How much charge puts CB¹⁰⁺'s 2pπ level at −12.5?

An electron in ℝ³ has H = −½Δ − λ(6/r_A + 5/r_B) in atomic units, with A and B fixed 0.4 apart. 2pπ is the lowest level with axial angular momentum 1. We enclose the coupling λ at which its energy is −12.5.

Bounds are rounded outwards (lower ones down, upper ones up), and the denominator ⟨P·WP⟩ is rounded down. Gaps come from the printed bounds.

Put ξ = (r_A+r_B)/0.4, η = (r_B−r_A)/0.4 and ψ = (x+iy)e^(−ξ)P(ξ,η), with AB along z. Times 2r_Ar_B, the equation becomes LP = λWP, with W = 4.4ξ + 0.4η ≥ 4 and
LP = −(ξ²−1)(P_ξξ − 2P_ξ) − 4ξ(P_ξ − P) − (1−η²)(P_ηη − P) + 4ηP_η.
L is symmetric for the weight [(ξ²−1)(1−η²)]e^(−2ξ), under which ξ and η are independent, with ⟨ξ⟩ = 13/6, ⟨ξ²⟩ = 16/3, ⟨ξ³⟩ = 15, ⟨ξ⁴⟩ = 289/6, ⟨η²⟩ = 1/5, ⟨η⁴⟩ = 3/35, ⟨η⁶⟩ = 1/21 and ⟨η⁸⟩ = 1/33.

λ is the lowest eigenvalue of this problem, and Temple's bound needs a floor ρ under the second. The values of 1/λ are the eigenvalues of the attraction relative to −½Δ + 12.5. For one charge Z they are (1/5)Z times 1/2 (once), 1/3, 1/4, …, from hydrogen's levels at m = 1. By Weyl's inequality, the sum's second is at most A's second plus B's first. So 1/λ₂ ≤ (6/5)(1/3) + (1)(1/2), and ρ = 10/9 will do. Adding the two top ones already gives λ ≥ 10/11.

L acts as
L(1) = 1 + 4ξ − η²,
L(ξ) = −2 − 3ξ + 6ξ² − ξη²,
L(η²) = −2 + 11η² + 4ξη² − η⁴,
L(η) = 5η + 4ξη − η³,
so P = 15 + ξ + 2η + 2η² has LP = 9 + 57ξ + 10η + 6ξ² + 8ξη + 7η² + 7ξη² − 2η³ − 2η⁴ and WP = 66ξ + 6η + 4.4ξ² + 9.2ξη + 0.8η² + 8.8ξη² + 0.8η³.
Then ⟨P·LP⟩/⟨P·WP⟩ ≈ 3035.057/3064.836, the mean, is between 0.99028 and 0.99029, so λ ≤ 0.99029. The residual f = LP − 0.99WP is
9 − 8.34ξ + 4.06η + 1.644ξ² − 1.108ξη + 6.208η² − 1.712ξη² − 2.792η³ − 2η⁴.
Averaged over η, f² is about 104.230 − 176.899ξ + 108.874ξ² − 28.5477ξ³ + 2.70274ξ⁴, and its exact coefficients give ⟨f²⟩ ≤ 3.58. The variance is at most ⟨f²/W⟩/⟨P·WP⟩, and W ≥ 4 puts that under 3.58/(4×3064.836) ≤ 0.000293. Temple's bound, mean − variance/(ρ − mean), is λ ≥ 0.99028 − 0.000293/(10/9 − 0.99029) ≥ 0.9878.

Goerisch's device recovers what W ≥ 4 wastes: for any polynomial w, ⟨f²/W⟩ ≤ 2⟨fw⟩ − ⟨Ww²⟩ + ⟨(f−Ww)²⟩/4. From 0.895 at w = 0, the best w of degrees (0,1) in ξ and η gives 0.893 (λ ≥ 0.98786), (1,2) gives 0.589 (λ ≥ 0.98868), (1,4) gives 0.576 (λ ≥ 0.98872), (2,6) gives 0.360 (λ ≥ 0.98930) and (4,8) gives 0.298 (λ ≥ 0.98947).

At w = 0, dropping any term but the 15 from 15 + ξ + 2η + 2η² leaves [0.973, 0.992] without ξ, [0.977, 0.991] without 2η² and [0.9818, 0.9912] without 2η.

Lehmann's method maximizes Temple's bound over all P of given degrees in ξ and η, still with ρ = 10/9. The small w has the same degrees as P, and the large w, which the gap refers to, one more in ξ and two more in η. Each row raises whichever degree turns out to help more.
degrees | λ ≥ (small w) | λ ≥ (large w) | λ ≤ | gap/λ | time
(0,0) | 0.960 | 0.975 | 0.994 | 1.9% | 1 ms
(1,0) | 0.9740 | 0.9834 | 0.9917 | 0.84% | 2 ms
(1,1) | 0.9791 | 0.9852 | 0.9908 | 0.57% | 4 ms
(1,2) | 0.98885 | 0.98943 | 0.99028 | 0.086% | 7 ms
(2,2) | 0.98994 | 0.99005 | 0.99022 | 0.017% | 20 ms
(3,2) | 0.990107 | 0.990153 | 0.990206 | 0.0054% | 20 ms
(3,3) | 0.990155 | 0.990174 | 0.990205 | 0.0031% | 40 ms
(4,3) | 0.9901869 | 0.9901939 | 0.9902033 | 0.00095% | 70 ms
(5,3) | 0.9901939 | 0.9901984 | 0.9902032 | 0.00048% | 0.1 s

By scaling, charges 6 and 5 at the distance 0.4λ have the energy (−12.5)/λ². By the virial theorem, distance times energy falls as they part, so CB¹⁰⁺ at 0.4 has 2pπ below (−12.5)/0.990204 ≤ −12.62.